Rydberg blockade on a 14-site fragment of the body-centred cubic lattice, at detuning Δ = 1

Among 14 atoms, the blockaded pairs are 1–2, 2–3, 2–4, 2–5, 3–6, 3–7, 4–6, 4–7, 5–7, 6–8, 7–8, 7–9, 8–10, 8–11, 8–12, 9–11, 9–12, 10–13, 11–13, 12–13, 13–14. No such pair may be doubly excited. In units of half the Rabi frequency, H = −Σ σˣᵢ − Δk on the allowed configurations, where k counts excited atoms and Δ = 1. Bound the lowest energy E₀.

Bounds, including those on Hψ/ψ, ⟨k⟩ and the cliques' levels, are rounded outwards (lower ones down, upper ones up). Widths come from the printed bounds.

Keeping the blockade only inside the cliques {1,2}, {3}, {4,6}, {5,7}, {8,10}, {9,11}, {12}, {13,14} enlarges the space, which can only lower the energy. Each clique is then a superatom whose drive grows as √size, with lowest level −(1 + √(1 + 4×2))/2 = −2 and −(1 + √(1 + 4×1))/2 > −1.619, so E₀ ≥ −6×2 − 2×1.619 = −15.238.

Off-diagonal elements are ≤ 0, so E₀ ≥ min Hψ/ψ for any ψ > 0 (Barta). The N(k) configurations with k excitations leave at most F(k) atoms free to be excited. Take ψ = 1.09ᵏ. Then Hψ/ψ (last column) is lowest for an excited set that leaves the most free:
k | N | such a set | its free atoms | F | −k/1.09 − k − 1.09F ≥
0 | 1 | {} | {1…14} | 14 | −15.26
1 | 14 | {1} | {3…14} | 12 | −15
2 | 70 | {1,5} | {3,4,6,8…14} | 10 | −14.74
3 | 164 | {1,3,4} | {5,8…14} | 8 | −14.48
4 | 207 | {1,3,4,5} | {8…14} | 7 | −15.3
5 | 152 | {1,3,4,5,14} | {8…12} | 5 | −15.04
6 | 65 | {1,3,4,5,10,14} | {9,11,12} | 3 | −14.78
7 | 14 | {1,3,4,5,10,11,12} | {14} | 1 | −14.52
8 | 1 | {1,3,4,5,10,11,12,14} | {} | 0 | −15.34
So this ψ gives E₀ ≥ −15.34. From above, ψ = 1.5ᵏ weights the rows by N×2.25ᵏ ≈ 1, 31.5, 354, 1868, 5305, 8765, 8434, 4087, 657. The unrounded weights give ⟨k⟩ ≥ 5.282, so E₀ ≤ −(1 + 2/1.5)⟨k⟩ ≤ −12.32.

Now let ψ be any function of k. Barta gives E₀ ≥ −14.91 if every ratio r(k) = ψ(k+1)/ψ(k) has F(k)r(k) ≤ 14.91 − k − k/r(k−1). Rounding each down:
  r(0) = 14.91/14 → 1.065
  r(1) = (14.91 − 1 − 1/1.065)/12 → 1.08
  r(2) = (14.91 − 2 − 2/1.08)/10 → 1.105
  r(3) = (14.91 − 3 − 3/1.105)/8 → 1.149
  r(4) = (14.91 − 4 − 4/1.149)/7 → 1.061
  r(5) = (14.91 − 5 − 5/1.061)/5 → 1.039
  r(6) = (14.91 − 6 − 6/1.039)/3 → 1.045
  r(7) = (14.91 − 7 − 7/1.045)/1 → 1.211
and finally 14.91 − 8 − 8/1.211 ≈ 0.30 ≥ 0. This is a tridiagonal eigenproblem with squared off-diagonals (k+1)F(k) = 14, 24, 30, 32, 35, 30, 21, 8. Rayleigh's upper bound replaces F(k) by its mean (k+1)N(k+1)/N(k), giving 14, 2²×70/14 ≈ 20.0, 3²×164/70 ≈ 21.1, 4²×207/164 ≈ 20.2, 5²×152/207 ≈ 18.4, 6²×65/152 ≈ 15.4, 7²×14/65 ≈ 10.6, 8²×1/14 ≈ 4.57.

Or each excited atom brings its own factor:
atoms | neighbours | factor | true occupation ≈
1, 14 | 1: {2} | 1.26 | 0.72
5, 10 | 5: {2,7} | 1.26 | 0.71
3, 4, 11, 12 | 3: {2,6,7} | 1.26 | 0.66
6, 9 | 6: {3,4,8} | 0.72 | 0.03
2, 13 | 2: {1,3,4,5} | 0.72 | 0.002
7, 8 | 7: {3,4,5,8,9} | 0.72 | 0.01
Of the 688 configurations, none is worse than the first of these three:
  none excited, all free: −8×1.26 − 6×0.72 ≥ −14.400
  {1,3,4,5} excited, {8…14} free: −4 − 4/1.26 − 3×0.72 − 4×1.26 ≥ −14.375
  {1,3,4,5,10,11,12,14} excited, none free: −8 − 8/1.26 ≥ −14.350
So E₀ ≥ −14.400, against −15.34 with one factor.

Barta's and Rayleigh's bounds, each optimized separately, with parameters counted after symmetry and widths relative to the 5.0566 that driving provably gains below −8:
  ψ(k), from the two tridiagonal eigenvalues (8 parameters): [−14.9018, −12.3511], 50%
  a factor per excited atom (6 parameters): [−14.3630, −13.0424], 26%
  × a function of k (13 parameters): [−14.1117, −13.0437], 21%
  × a factor per free atom (18 parameters): [−13.1394, −13.0555], 1.7%
  × second-neighbour pair factors (28 parameters): [−13.0967, −13.0558], 0.81%
  eigenvector (all 688 configurations): [−13.0567, −13.0566]

Eigenvectors also give E₀ ≥ −11.7222 at Δ = 0.75 and −14.5044 at 1.25. By concavity in Δ, the ground state's ⟨k⟩ lies between 4(13.0566 − 11.7222) = 5.3376 and 4(14.5044 − 13.0566) = 5.7912.